Three bosons on a ring with a well

Three bosons (ħ = m = 1) move in the continuum on a ring of circumference 6, with −3 ≤ x ≤ 3, in the potential v(x) = −χ[−0.5, 0.5], where χ is 1 on its interval and 0 elsewhere. They have the Gaussian repulsion w(r) = 0.5 exp(−4r²) along the chord r = (6/π)|sin(πΔx/6)|. E is the lowest level without flux. What does a flux Φ of half a quantum do?

Bounds, including those on one-particle levels, are rounded outwards (lower ones down, upper ones up). Tabulated gaps come from the printed numbers.

The lowest one-particle levels are:
Φ | orbital | free wavenumber | energy to first order in v | certified at least
0 | 1 | 0 | 0 − 0.167 | −0.320
0 | 2, 3 | ±(1/3)π | 0.548 − 0.167 ± 0.138 | 0.322, 0.514
0 | 4, 5 | ±(2/3)π | 2.193 − 0.167 ± 0.069 | 1.999, 2.085
½ | 1, 2 | ±(1/6)π | 0.137 − 0.167 ± 0.159 | −0.295, 0.128
Dropping w gives E ≥ −3 × 0.320 = −0.960.

A preliminary trial state gives E ≤ −0.6. Bazley's inequality w ≥ P[P(w + c)⁻¹P]⁻¹P − c holds for any projection P and shift c > 0. If P keeps the orbital products with energy under the cutoff −0.6 + 3c, all others stay at or above −0.6, and a finite matrix gives the bound. Projected singly, the pairs in the orbitals (1,1,1), even or odd under exchange, would trade means for harmonic means:
pair | number | ⟨w⟩ | 1/⟨1/(w + 0.05)⟩ − 0.05
(1,1) even | 3 | 0.140 | 0.037
First order is about −0.960 + 3 × 0.140 ≈ −0.540. The cutoff −0.45 keeps one state and gives −0.847. The best trial state's main configurations in the first eight orbitals have these uncertified weights.
orbitals | energy | in that matrix's lowest state | in the best trial state
(1,1,1) | −3 × 0.320 = −0.960 | 1.0000 | 0.9179
(1,1,2) | −2 × 0.320 + 0.322 = −0.318 | left out | 0.0751
(1,3,3) | −0.320 + 2 × 0.514 = 0.708 | left out | 0.0031
(1,2,2) | −0.320 + 2 × 0.322 = 0.324 | left out | 0.0015
(1,1,4) | −2 × 0.320 + 1.999 = 1.359 | left out | 0.0011
(1,5,5) | −0.320 + 2 × 2.085 = 3.850 | left out | 0.0003
(1,4,4) | −0.320 + 2 × 1.999 = 3.678 | left out | 0.0003
all others | – | under 0.0005 | 0.0007

Rayleigh–Ritz gives upper bounds, and gaps are relative to w's effect, 0.350.
c | cutoff | states | lower | upper | gap | time
0.05 | −0.45 | 1 | −0.85 | −0.53 | 91% | 20 ms
0.3 | 0.3 | 3 | −0.71 | −0.59 | 34% | 20 ms
0.7 | 1.5 | 11 | −0.648 | −0.603 | 13% | 20 ms
2 | 5.4 | 37 | −0.6164 | −0.6078 | 2.5% | 30 ms
5 | 14.4 | 135 | −0.61025 | −0.60928 | 0.28% | 40 ms
10 | 29.4 | 356 | −0.609591 | −0.609500 | 0.026% | 70 ms
20 | 59.4 | 928 | −0.609559 | −0.609511 | 0.014% | 0.42 s
At the fixed cutoff 29.4, c = 0.5 gives −0.610265, c = 5 gives −0.609635, c = 10 gives −0.609591 and c = 11 gives only the omitted states' 29.4 − 3 × 11 = −3.6. Altogether −0.609559 ≤ E ≤ −0.609511. Even without w, the enclosures of the orbital energies would leave a gap of 5.4×10⁻⁵.

The same method encloses the other state.
state | bound without w | main orbitals and weight | lower | upper | minus E
lowest level at Φ = ½ | −0.885 | (1,1,1), 97% | −0.441388 | −0.441332 | [0.168123, 0.168227]
The flux raises the ground state by between 0.168123 and 0.168227.

Other repulsions give:
w | ground state at Φ = 0 | at Φ = ½ | shift
0.05 exp(−4r²) | [−0.91666, −0.91659] | [−0.83593, −0.83586] | [0.08066, 0.08080]
0.125 exp(−4r²) | [−0.85770, −0.85764] | [−0.76475, −0.76468] | [0.09289, 0.09302]
0.25 exp(−4r²) | [−0.76669, −0.76662] | [−0.65095, −0.65088] | [0.11567, 0.11581]
0.75 exp(−4r²) | [−0.47990, −0.47984] | [−0.25548, −0.25540] | [0.22436, 0.22450]